Vibrational levels v = 0 to 3 of ¹¹⁸Sn⁸¹Br

The ²Π state of ¹¹⁸Sn⁸¹Br, not rotating and with electron spin ignored, is modelled in cm⁻¹ on the whole line by

H = −0.5937 d²/dx² + V, V = 25110y² − 500y³ + 1500y⁴ + 1300y⁵ + 3000y⁶, y = 1 − e⁻ˣ < 1.

Here x = 1.3(r − 2.521) for a bond length r in Å, and the reduced mass 47.984 u gives the kinetic coefficient K = 0.5937. V was fitted to CCSD(T)/def2-TZVPP energies from 2.33 to 2.86 Å (rms error 0.1 cm⁻¹ about its unrounded minimum) and made to keep a single well outside that range; the rounded numbers define H.

Enclose the eigenvalues E₀ < … < E₃. Could a single Morse curve have these 4 levels? All claims are about this model, not about experiment.

Bounds, including derived ones and any figure marked "at least", are rounded outwards (lower ones down, upper ones up). Unless stated otherwise, widths and differences come from the printed numbers.

A lower bound on E₃ from a trial function needs one on E₄ first. The Morse curve M = 25100y² − 1 lies under V, since V − M ≈ 1 + 10y² − 500y³ + 1500y⁴ + 1300y⁵ + 3000y⁶ is never negative for y ≤ 1 (Sturm's theorem). Its levels, 244.1464(v + ½) − 0.5937(v + ½)² − 1, are lower bounds by the min–max principle: E₀ ≥ 120.9, E₁ ≥ 363.8, E₂ ≥ 605.6, E₃ ≥ 846.2 and E₄ ≥ 1085.6.

As trial functions take φ_v = exp(−(205.36 − v)x − 205.9e⁻ˣ) L_v^(410.72 − 2v)(411.8e⁻ˣ), with L a Laguerre polynomial. They are the eigenfunctions of a Morse curve close to 25170(y − 0.000194)², and their mean energies ε and variances σ² are rational. Kato's inequalities, ε − σ²/(β − ε) ≤ E_v ≤ ε + σ²/(ε − α) for E_(v−1) ≤ α < ε < β ≤ E_(v+1), pass each level's best bound so far to its neighbour. Going down, the first step is 847.907453 − 0.59040/(1085.6 − 847.907453) for E₃. Going up from E₀ ≤ 121.97353, the first step is 365.055291 + 0.2238/243.081761 for E₁.

v | ε | σ² | lower | upper
0 | 121.973521 | 0.1290 | 121.97299 | 121.97353
1 | 365.055291 | 0.2238 | 365.05436 | 365.05622
2 | 607.030991 | 0.27285 | 607.02985 | 607.03212
3 | 847.907453 | 0.59040 | 847.90496 | 847.90991

Lehmann's method uses all functions at once: if (H − λ)(H − 1085.6) is negative on a j-dimensional space, at least j levels lie between λ and 1085.6, and as at most 4 lie below that, E_(4−j) > λ. Take exp(−(202.36 + k)x − 205.9e⁻ˣ) for k = 0, …, N − 1, which span φ₀ to φ₃ at N = 4. With Ritz values from above, the widths, in parts per million of the fundamental (243.1 cm⁻¹), are as follows. The first row is the table above, and the others are taken before rounding. Only the first row's time includes optimizing the exponents.

functions | E₀ | E₁ | E₂ | E₃ | time
one each | 2.2 | 7.7 | 9.3 | 20 | 500 ms
N = 4 | 0.029 | 0.43 | 1.8 | 9.4 | 7 ms
N = 8 | <0.001 | <0.001 | <0.001 | 0.059 | 9 ms
N = 12 | <0.001 | <0.001 | <0.001 | <0.001 | 10 ms

Combining the same 4 functions divides the width by 76 for E₀, and by 2.1 for E₃. For v = 1, ε is provably below E_v (by 6.9×10⁻⁵), so the mean alone would have been a false upper bound. The best of these enclosures for ¹¹⁸Sn⁸¹Br, rounded outwards, are:

v | E_v | E_v − 2E_(v−1) + E_(v−2)
0 | [121.97309, 121.97310] | –
1 | [365.05536, 365.05537] | –
2 | [607.03088, 607.03089] | [−1.10677, −1.10673]
3 | [847.90655, 847.90656] | [−1.09987, −1.09983]

A Morse spectrum has equal second differences, so these levels are not one. Extrapolating it from the lowest three gives 3E₂ − 3E₁ + E₀ for v = 3. That lies in [847.89962, 847.89969], and is too low by at least 0.0068 cm⁻¹.

Gaps and ratios use the printed bounds unless stated. Intermediate decimals and uncertified values are each rounded from full precision.